A contact force in a linear-plus-cubic potential

(a) A particle on the line has H = −d²/dx² − 3δ(x) + V with V = 9|x|³ + 2|x| (ħ²/2m = 1). Enclose its lowest energy E₀.
(b) As in (a), with V = 9|x|³ + 4|x|.
(c) As in (a), with V = 9|x|³ + 9|x|.

Bounds are rounded outwards (lower ones down, upper ones up). Gaps and percentages come from the rounded numbers as printed.

(a) The ground state is even, so work on x > 0. The energy is ∫(ψ′² + Vψ²) − (3/2)ψ(0)². Completing the square with any W gives ∫((ψ′ + Wψ)² + Uψ²), with U = V + W′ − W², plus a boundary term. The boundary term is (W(0) − 3/2)ψ(0)², so W(0) = 3/2 gives E₀ ≥ inf U.

For W = 3/2, U = 9x³ + 2x − 9/4, and
  U + 9/4 = 9x³ + 2x ≥ 0
so E₀ ≥ −9/4 = −2.25.

With W = 3/2 + ax, inf U is largest near a = 1.12. For W = 3/2 + x, U = 9x³ + 2x + 1 − (x² + 3x + 9/4), and
  U + 57/40 = 9x³ − x² − x + 7/40 = (x − 1/4)²(9x + 11/16) + (45/16)(x − 13/60)² ≥ 0
so E₀ ≥ −57/40 > −1.43.

Upper bound. In this form of the energy a trial state needs no condition at 0. Take ψ = (1 + 2x)φ with φ = e^(−7x/2), so that ψ′/φ = −7x − 3/2. Averaging over the normalized φ², ⟨xⁿ⁺¹⟩/⟨xⁿ⟩ = (n + 1)/7, so ⟨x⟩ = 1/7, ⟨x²⟩ = 2/49, ⟨x³⟩ = 6/343, ⟨x⁴⟩ = 24/2401 and ⟨x⁵⟩ = 120/16807. Then
  norm = ⟨4x² + 4x + 1⟩ = 8/49 + 4/7 + 1 = 85/49
  kinetic = ⟨49x² + 21x + 9/4⟩ = 2 + 3 + 9/4 = 29/4
  potential = ⟨36x⁵ + 36x⁴ + 17x³ + 8x² + 2x⟩ = 4320/16807 + 864/2401 + 102/343 + 16/49 + 2/7 = 25656/16807
Also ψ(0)²/∫φ² = 7, so E₀ ≤ (29/4 + 25656/16807 − 21/2)/(85/49) < −0.99.

So −1.43 ≤ E₀ ≤ −0.99, a gap of 37% of the height above the sum of min V and the bare contact level (1.18). Numerically (uncertified) E₀ ≈ −1.073. On the same scale the lower bounds −2.25 and −1.43 miss it by 100% and 30%, and the upper by 7.0%.

(b) The boundary term is (W(0) − 3/2)ψ(0)², so W(0) = 3/2 gives E₀ ≥ inf U.

For W = 3/2, U = 9x³ + 4x − 9/4, and
  U + 9/4 = 9x³ + 4x ≥ 0
so E₀ ≥ −9/4 = −2.25.

With W = 3/2 + ax, inf U is largest near a = 1.54. For W = 3/2 + 3x/2, U = 9x³ + 4x + 3/2 − (9x²/4 + 9x/2 + 9/4), and
  U + 57/64 = 9x³ − 9x²/4 − x/2 + 9/64 = (x − 1/4)²(9x + 9/4) + x/16 ≥ 0
so E₀ ≥ −57/64 > −0.90.

Upper bound. Take ψ = (1 + 5x/2)φ with φ = e^(−15x/4), so that ψ′/φ = −75x/8 − 5/4. Averaging over the normalized φ², ⟨xⁿ⁺¹⟩/⟨xⁿ⟩ = 2(n + 1)/15, so ⟨x⟩ = 2/15, ⟨x²⟩ = 8/225, ⟨x³⟩ = 16/1125, ⟨x⁴⟩ = 128/16875 and ⟨x⁵⟩ = 256/50625. Then
  norm = ⟨25x²/4 + 5x + 1⟩ = 2/9 + 2/3 + 1 = 17/9
  kinetic = ⟨5625x²/64 + 375x/16 + 25/16⟩ = 25/8 + 25/8 + 25/16 = 125/16
  potential = ⟨225x⁵/4 + 45x⁴ + 34x³ + 20x² + 4x⟩ = 64/225 + 128/375 + 544/1125 + 32/45 + 8/15 = 2648/1125
Also ψ(0)²/∫φ² = 15/2, so E₀ ≤ (125/16 + 2648/1125 − 45/4)/(17/9) < −0.57.

So −0.90 ≤ E₀ ≤ −0.57, a gap of 20% of the height above the sum of min V and the bare contact level (1.62). Numerically (uncertified) E₀ ≈ −0.630. On the same scale the lower bounds −2.25 and −0.90 miss it by 100% and 17%, and the upper by 3.7%.

(c) The boundary term is (W(0) − 3/2)ψ(0)², so W(0) = 3/2 gives E₀ ≥ inf U.

For W = 3/2, U = 9x³ + 9x − 9/4, and
  U + 9/4 = 9x³ + 9x ≥ 0
so E₀ ≥ −9/4 = −2.25.

With W = 3/2 + ax, inf U is largest near a = 2.59. For W = 3/2 + 31x/12, U = 9x³ + 9x + 31/12 − (961x²/144 + 31x/4 + 9/4), and
  U − 1/3 = 9x³ − 961x²/144 + 5x/4 = 9x(x − 961/2592)² + 9599x/746496 ≥ 0
so E₀ ≥ 1/3 > 0.333.

Upper bound. Take ψ = (1 + 8x/3)φ with φ = e^(−4x), so that ψ′/φ = −32x/3 − 4/3. Averaging over the normalized φ², ⟨xⁿ⁺¹⟩/⟨xⁿ⟩ = (n + 1)/8, so ⟨x⟩ = 1/8, ⟨x²⟩ = 1/32, ⟨x³⟩ = 3/256, ⟨x⁴⟩ = 3/512 and ⟨x⁵⟩ = 15/4096. Then
  norm = ⟨64x²/9 + 16x/3 + 1⟩ = 2/9 + 2/3 + 1 = 17/9
  kinetic = ⟨1024x²/9 + 256x/9 + 16/9⟩ = 32/9 + 32/9 + 16/9 = 80/9
  potential = ⟨64x⁵ + 48x⁴ + 73x³ + 48x² + 9x⟩ = 15/64 + 9/32 + 219/256 + 3/2 + 9/8 = 1023/256
Also ψ(0)²/∫φ² = 8, so E₀ ≤ (80/9 + 1023/256 − 12)/(17/9) = 2039/4352 < 0.469.

So 0.333 ≤ E₀ ≤ 0.469, a gap of 5.1% of the height above the sum of min V and the bare contact level (2.67). Numerically (uncertified) E₀ ≈ 0.4181. On the same scale the lower bounds −2.250 and 0.333 miss it by 100% and 3.2%, and the upper by 1.9%.